The zero-point energy of springs on an infinite chain of linked triangles

Each site has a position x and a momentum p = −i∂/∂x. H is the sum of h over all shifts of the site numbers by multiples of 3. Enclose the ground-state energy per cell, e₀, for
  (a) 2h = p₁² + p₂² + p₃² + x₁² + x₂² + x₃² + (x₁ − x₂)² + (x₁ − x₃)² + 4(x₂ − x₃)² + (x₃ − x₄)²
  (b) 2h = p₁² + p₂² + p₃² + x₁² + x₂² + 4x₃² + (x₁ − x₂)² + (x₁ − x₃)² + (x₂ − x₃)² + (x₃ − x₄)²
  (c) 2h = p₁² + p₂² + p₃² + 3x₁² + 3x₂² + 3x₃² + 4(x₁ − x₂)² + 4(x₁ − x₃)² + 4(x₂ − x₃)² + 4(x₃ − x₄)²

Bounds are rounded outwards (lower ones down, upper ones up), and the rounded matrix W has its diagonal lowered where the proof needs it. Percentages come from the rounded numbers as printed.

(a) The potential is xᵀKx/2, with K = {K₁₁ = 4, K₁₂ = −1, K₁₃ = −1, K₂₂ = 6, K₂₃ = −4, K₃₃ = 7, K₃₄ = −1}, symmetric and periodic, with traces taken per cell. Dropping the springs gives e₀ ≥ 3/2 = 1.5, and a product of Gaussians gives e₀ ≤ ½Σ√Kᵢᵢ = 1 + √6/2 + √7/2 ≤ 3.5477. The exact answer is ½ tr √K, so let W be a rounded, symmetric √K. With A = ∇ + Wx and R = K − W², 2H = A†·A + ΣWᵢᵢ + xᵀRx. If R is diagonally dominant then R ⪰ 0, and ½ tr W is a lower bound. The energy of the state exp(−xᵀWx/2) exceeds that by ¼ tr(RW⁻¹), which is at most (tr R)/(4w) if W ⪰ w > 0.

Keeping only the diagonal and the bonds, take W = {W₁₁ = 1.7, W₁₂ = −0.3, W₁₃ = −0.3, W₂₂ = 2.1, W₂₃ = −0.9, W₃₃ = 2.3, W₃₄ = −0.2}.
Then R = {R₁₁ = 0.89, R₁₂ = −0.13, R₁₃ = −0.07, R₁₄ = −0.06, R₂₂ = 0.69, R₂₃ = −0.13, R₂₄ = −0.18, R₃₃ = 0.77, R₃₄ = −0.2, R₃₅ = −0.06, R₃₆ = −0.06}, whose diagonal dominates by 0.19, 0.19, 0.19. So e₀ ≥ 3.05. Gershgorin's discs give w = 0.9, and e₀ ≤ 3.05 + 2.35/(4·0.9) = 1333/360 ≤ 3.7028, which does not improve on the earlier upper bound.

Take W = {W₁₁ = 1.88, W₁₂ = −0.3, W₁₃ = −0.28, W₁₄ = −0.02, W₂₂ = 2.2, W₂₃ = −0.86, W₂₄ = −0.06, W₃₃ = 2.4, W₃₄ = −0.24, W₃₅ = −0.02, W₃₆ = −0.02}.
Then R = {R₁₁ = 0.2352, R₁₂ = −0.0228, R₁₃ = −0.0692, R₁₄ = −0.01, R₁₅ = −0.0116, R₁₆ = −0.0112, R₁₇ = −0.0004, R₂₂ = 0.3264, R₂₃ = −0.1428, R₂₄ = 0.0324, R₂₅ = −0.0352, R₂₆ = −0.034, R₂₇ = −0.0012, R₃₃ = 0.3632, R₃₄ = −0.0416, R₃₅ = 0.0028, R₃₆ = 0.0116, R₃₇ = −0.0108, R₃₈ = −0.0004, R₃₉ = −0.0004}, whose diagonal dominates by 0.0136, 0.008, 0.0264. So e₀ ≥ 3.24. Gershgorin's discs give w = 0.96, and e₀ ≤ 3.24 + 0.9248/(4·0.96) = 4177/1200 ≤ 3.4809.

Hence 3.24 ≤ e₀ ≤ 3.4809, a gap of 12% of the upper bound on what the springs add (3.4809 − 1.5 = 1.9809). Numerically (uncertified) e₀ ≈ 3.3424, so the upper bound has 57% of the slack.

(b) Now K = {K₁₁ = 4, K₁₂ = −1, K₁₃ = −1, K₂₂ = 3, K₂₃ = −1, K₃₃ = 7, K₃₄ = −1}. Without springs, e₀ ≥ 2, and a product of Gaussians gives e₀ ≤ ½Σ√Kᵢᵢ = 1 + √3/2 + √7/2 ≤ 3.1890.

Take W = {W₁₁ = 1.8, W₁₂ = −0.3, W₁₃ = −0.2, W₂₂ = 1.5, W₂₃ = −0.2, W₃₃ = 2.4, W₃₄ = −0.2}.
Then R = {R₁₁ = 0.59, R₁₂ = −0.05, R₁₃ = −0.22, R₁₄ = −0.04, R₂₂ = 0.62, R₂₃ = −0.28, R₂₄ = −0.04, R₃₃ = 1.12, R₃₄ = −0.16, R₃₅ = −0.06, R₃₆ = −0.04}, whose diagonal dominates by 0.04, 0.19, 0.32. So e₀ ≥ 2.85. Gershgorin's discs give w = 1, and e₀ ≤ 2.85 + 2.33/(4·1) = 3.4325, which does not improve on the earlier upper bound.

Take W = {W₁₁ = 1.9, W₁₂ = −0.3, W₁₃ = −0.24, W₁₄ = −0.02, W₂₂ = 1.64, W₂₃ = −0.24, W₂₄ = −0.02, W₃₃ = 2.56, W₃₄ = −0.22, W₃₅ = −0.02, W₃₆ = −0.02}.
Then R = {R₁₁ = 0.1928, R₁₂ = −0.0004, R₁₃ = −0.0104, R₁₄ = 0.0172, R₁₅ = −0.0108, R₁₆ = −0.0096, R₁₇ = −0.0004, R₂₂ = 0.162, R₂₃ = −0.0688, R₂₄ = 0.012, R₂₅ = −0.0108, R₂₆ = −0.0096, R₂₇ = −0.0004, R₃₃ = 0.2816, R₃₄ = −0.0392, R₃₅ = 0.0132, R₃₆ = 0.0448, R₃₇ = −0.0092, R₃₈ = −0.0004, R₃₉ = −0.0004}, whose diagonal dominates by 0.0656, 0.0248, 0.0308. So e₀ ≥ 3.05. Gershgorin's discs give w = 1.06, and e₀ ≤ 3.05 + 0.6364/(4·1.06) ≤ 3.2001, which does not improve on the earlier upper bound.

Hence 3.05 ≤ e₀ ≤ 3.1890, a gap of 12% of the upper bound on what the springs add (3.189 − 2 = 1.189). Numerically e₀ ≈ 3.1271, so the lower bound has 55% of the slack.

(c) Now K = {K₁₁ = 15, K₁₂ = −4, K₁₃ = −4, K₂₂ = 11, K₂₃ = −4, K₃₃ = 15, K₃₄ = −4}. Without springs, e₀ ≥ 3√3/2 ≥ 2.5980, and a product of Gaussians gives e₀ ≤ ½Σ√Kᵢᵢ = √11/2 + √15 ≤ 5.5313.

Keeping only the diagonal and the bonds, take W = {W₁₁ = 3.4, W₁₂ = −0.6, W₁₃ = −0.6, W₂₂ = 2.8, W₂₃ = −0.6, W₃₃ = 3.4, W₃₄ = −0.6}.
Then R = {R₁₁ = 2.36, R₁₂ = −0.64, R₁₃ = −0.28, R₁₄ = −0.36, R₂₂ = 2.44, R₂₃ = −0.64, R₂₄ = −0.36, R₃₃ = 2.36, R₃₄ = 0.08, R₃₅ = −0.36, R₃₆ = −0.36}, whose diagonal dominates by 0.28, 0.44, 0.28. So e₀ ≥ 4.8. Gershgorin's discs give w = 1.6, and e₀ ≤ 4.8 + 7.16/(4·1.6) = 947/160 ≤ 5.9188, which does not improve on the earlier upper bound.

Take W = {W₁₁ = 3.64, W₁₂ = −0.64, W₁₃ = −0.6, W₁₄ = −0.06, W₁₅ = −0.02, W₁₆ = −0.02, W₂₂ = 3.12, W₂₃ = −0.64, W₂₄ = −0.06, W₂₅ = −0.02, W₂₆ = −0.02, W₃₃ = 3.64, W₃₄ = −0.56, W₃₅ = −0.06, W₃₆ = −0.06}.
Then R = {R₁₁ = 0.6556, R₁₂ = −0.098, R₁₃ = −0.1136, R₁₄ = 0.0376, R₁₅ = 0.0352, R₁₆ = 0.048, R₁₇ = −0.016, R₁₈ = −0.0028, R₁₉ = −0.0028, R₂₂ = 0.4376, R₂₃ = −0.098, R₂₄ = −0.016, R₂₅ = 0.0224, R₂₆ = 0.0352, R₂₇ = −0.016, R₂₈ = −0.0028, R₂₉ = −0.0028, R₃₃ = 0.6556, R₃₄ = −0.072, R₃₅ = −0.016, R₃₆ = 0.0376, R₃₇ = −0.0708, R₃₈ = −0.016, R₃₉ = −0.016}, whose diagonal dominates by 0.0732, 0.0512, 0.0732. So e₀ ≥ 5.2. Gershgorin's discs give w = 1.62, and e₀ ≤ 5.2 + 1.7488/(4·1.62) ≤ 5.4699.

Hence 5.2 ≤ e₀ ≤ 5.4699, a gap of 9.4% of the upper bound on what the springs add (5.4699 − 2.598 = 2.8719). Numerically e₀ ≈ 5.3255, so the upper bound has 54% of the slack.